Building a superpotential for a stretched-exponential well in four dimensions, one function at a time

In the continuum in four dimensions, H = −∇² + V(r) (ħ = 1, mass ½), with V(r) = −25e^(−√r). Bound the lowest level E with ℓ = 0 and with ℓ = 2 by factorizing H. Errors are relative to the binding energy.

Bounds are rounded outwards (lower ones down, upper ones up). Errors come from the printed numbers, unless stated otherwise.

For ℓ = 0 and any φ(r), let A = d/dr − 3/(2r) + φ. On reduced radial functions H = A†A + L, where L = V + φ′ + 3φ/r − φ², so E ≥ inf L (Barta), as A†A ≥ 0. If the solution of Au = 0 has a finite norm and energy, it gives the upper bound ⟨L⟩. Maximizing inf L is a convex problem. Of 27 candidate terms, each step adds the one that does best and can be rounded and proved in interval arithmetic, with near ties going to the shorter formula. A few of the others, picked by rank, are compared with it, using unrounded and uncertified optima. The tables give each step's bounds, L at a few radii, and the time to round and prove the lower bound. Errors are measured from the middle of the node count's interval.

1. Alone, a constant leaves an error of 9.6%. Using 1/(5 + r) instead would make it 1.4 times as large, and using r e^(−r) instead would make it 1.4 times as large. With φ = 1.5, L = 4.5/r − 2.25 − 25e^(−√r) ≥ −6.95, tightest at r ≈ 0.98. Here u = r^(3/2) exp(−1.5r).
2. Adding e^(−r) removes 95% of the error. That gain would be 96% as large with 1/(1 + r), 86% with r/(4 + r²) and under 1% with 1/r. With φ = 2 − 1.67e^(−r), L = 6/r − 4 − 25e^(−√r) − 5.01e^(−r)/r + 8.35e^(−r) − 2.7889e^(−2r) ≥ −6.368, tightest at r ≈ 0.53 and 1.5. Here u = r^(3/2) exp(−2r − 1.67e^(−r)).
3. Adding 1/(1 + r) removes 59% of the error. That gain would be 70% as large with r e^(−0.25r²), 27% with e^(−0.2r) and under 1% with 1/r. With φ = 2.52 − 0.25e^(−r) − 2.091/(1 + r), L = 7.56/r − 6.3504 − 6.273/(r(1 + r)) + 10.53864/(1 + r) − 25e^(−√r) − 2.281281/(1 + r)² − 0.75e^(−r)/r + 1.51e^(−r) − 1.0455e^(−r)/(1 + r) − 0.0625e^(−2r) ≥ −6.351, tightest at r ≈ 1.4 and ∞.
4. Adding r e^(−0.2r) removes 72% of the error. That gain would be 85% as large with r/(25 + r²). With φ = 2.518 + 0.22e^(−r) − 2.57/(1 + r) + 0.0865r e^(−0.2r), φ′ = −0.22e^(−r) + 2.57/(1 + r)² + 0.0173(5 − r)e^(−0.2r) and L ≥ −6.3425, tightest at r ≈ 0.67 and 1.5.
5. Adding r/(0.25 + r²) removes 82% of the error. That gain would be 96% as large with 1/(0.5 + r). With φ = 2.5 + 0.163e^(−r) − 2.553/(1 + r) + 0.0891r e^(−0.2r) + 0.0328r/(0.25 + r²), φ′ = −0.163e^(−r) + 2.553/(1 + r)² + 0.01782(5 − r)e^(−0.2r) − 0.1312(1 + 2r)(2r − 1)/(1 + 4r²)² and L ≥ −6.33986, tightest at r ≈ 0.96 and 2.0.

A validated node count gives −6.33927157 < E < −6.33927156.
step | lower | error | upper | error | L(0.3) | L(0.72) | L(1.2) | L(1.8) | L(3) | time
1 | −6.95 | 9.6% | −6.239 | 1.6% | −1.71 | −6.70 | −6.86 | −6.29 | −5.17 | 6 ms
2 | −6.368 | 0.45% | −6.33862 | 0.010% | −6.173 | −6.351 | −6.355 | −6.358 | −6.097 | 20 ms
3 | −6.351 | 0.19% | −6.33915 | 0.0019% | −6.298 | −6.344 | −6.350 | −6.340 | −6.235 | 60 ms
4 | −6.3425 | 0.051% | −6.339247 | 0.00039% | −6.2681 | −6.3424 | −6.3422 | −6.3423 | −6.3418 | 0.1 s
5 | −6.33986 | 0.0093% | −6.3392701 | 0.000023% | −6.33779 | −6.33970 | −6.33982 | −6.33979 | −6.33772 | 0.2 s

Refitting without one term multiplies the final unrounded error by 53 (a constant), 2.0 (e^(−r)), 18 (1/(1 + r)), 19 (r e^(−0.2r)) and 5.5 (r/(0.25 + r²)). At step 5 the dual optimum (uncertified), the lowest-energy distribution that these terms can't rule out, puts probabilities 0.07, 0.60 and 0.33 at r ≈ 0.361, 0.978 and 1.97. Its ⟨r⟩ ≈ 1.26 and ⟨V⟩ ≈ −8.57 compare with the true 1.26 and −8.57.

For ℓ = 2, L = V + φ′ + 7φ/r − φ².

1. Alone, r/√(0.25 + r²) leaves an error of 5.4%. Using a constant instead would make it 1.1 times as large, and using 1/(10 + r) instead would make it 1.9 times as large. With φ = 1.4r/√(0.25 + r²), L = 11.2/√(0.25 + r²) − 25e^(−√r) − 1.96r²/(0.25 + r²) − 1.4r²/(0.25 + r²)^(3/2) ≥ −3.17, tightest at r ≈ 2.4. Here u = r^(7/2) exp(−1.4√(0.25 + r²)).
2. Adding r e^(−0.25r²) removes 76% of the error. That gain would be 39% as large with r/(100 + r²). With φ = 1.59r/√(0.25 + r²) − 0.3r e^(−0.25r²), L = 12.72/√(0.25 + r²) − 25e^(−√r) − 2.5281r²/(0.25 + r²) − 1.59r²/(0.25 + r²)^(3/2) − 2.4e^(−0.25r²) + 0.15r²e^(−0.25r²) + 0.954r²e^(−0.25r²)/√(0.25 + r²) − 0.09r²e^(−0.5r²) ≥ −3.046, tightest at r ≈ 2.0 and 3.6. Here u = r^(7/2) exp(−1.59√(0.25 + r²) − 0.6e^(−0.25r²)).
3. Adding r/(100 + r²) removes 15% of the error. That gain would be 98% as large with r/√(25 + r²). With φ = 1.47r/√(0.25 + r²) − 0.23r e^(−0.25r²) + 3.5r/(100 + r²), φ′ = 2.94/(1 + 4r²)^(3/2) + 0.115(r² − 2)e^(−0.25r²) + 3.5/(100 + r²) − 7r²/(100 + r²)² and L ≥ −3.04, tightest at r ≈ 2.0 and 3.6.

A validated node count gives −3.00708 < E < −3.00707.
step | lower | error | upper | error | L(1) | L(1.9) | L(2.7) | L(3.7) | L(5) | time
1 | −3.17 | 5.4% | −2.988 | 0.63% | −1.75 | −3.10 | −3.14 | −2.95 | −2.66 | 30 ms
2 | −3.046 | 1.3% | −3.0038 | 0.11% | −2.122 | −3.043 | −3.025 | −3.045 | −2.945 | 50 ms
3 | −3.04 | 1.1% | −3.0041 | 0.099% | −2.167 | −3.036 | −3.028 | −3.039 | −2.968 | 90 ms

At step 2 the dual optimum (uncertified), the lowest-energy distribution that these terms can't rule out, puts probabilities 0.554 and 0.446 at r ≈ 1.98 and 3.61. Its ⟨r⟩ ≈ 2.71 and ⟨V⟩ ≈ −5.06 compare with the true 2.78 and −4.97.

These factorizations alone put the excitation energy between 3.299 and 3.336.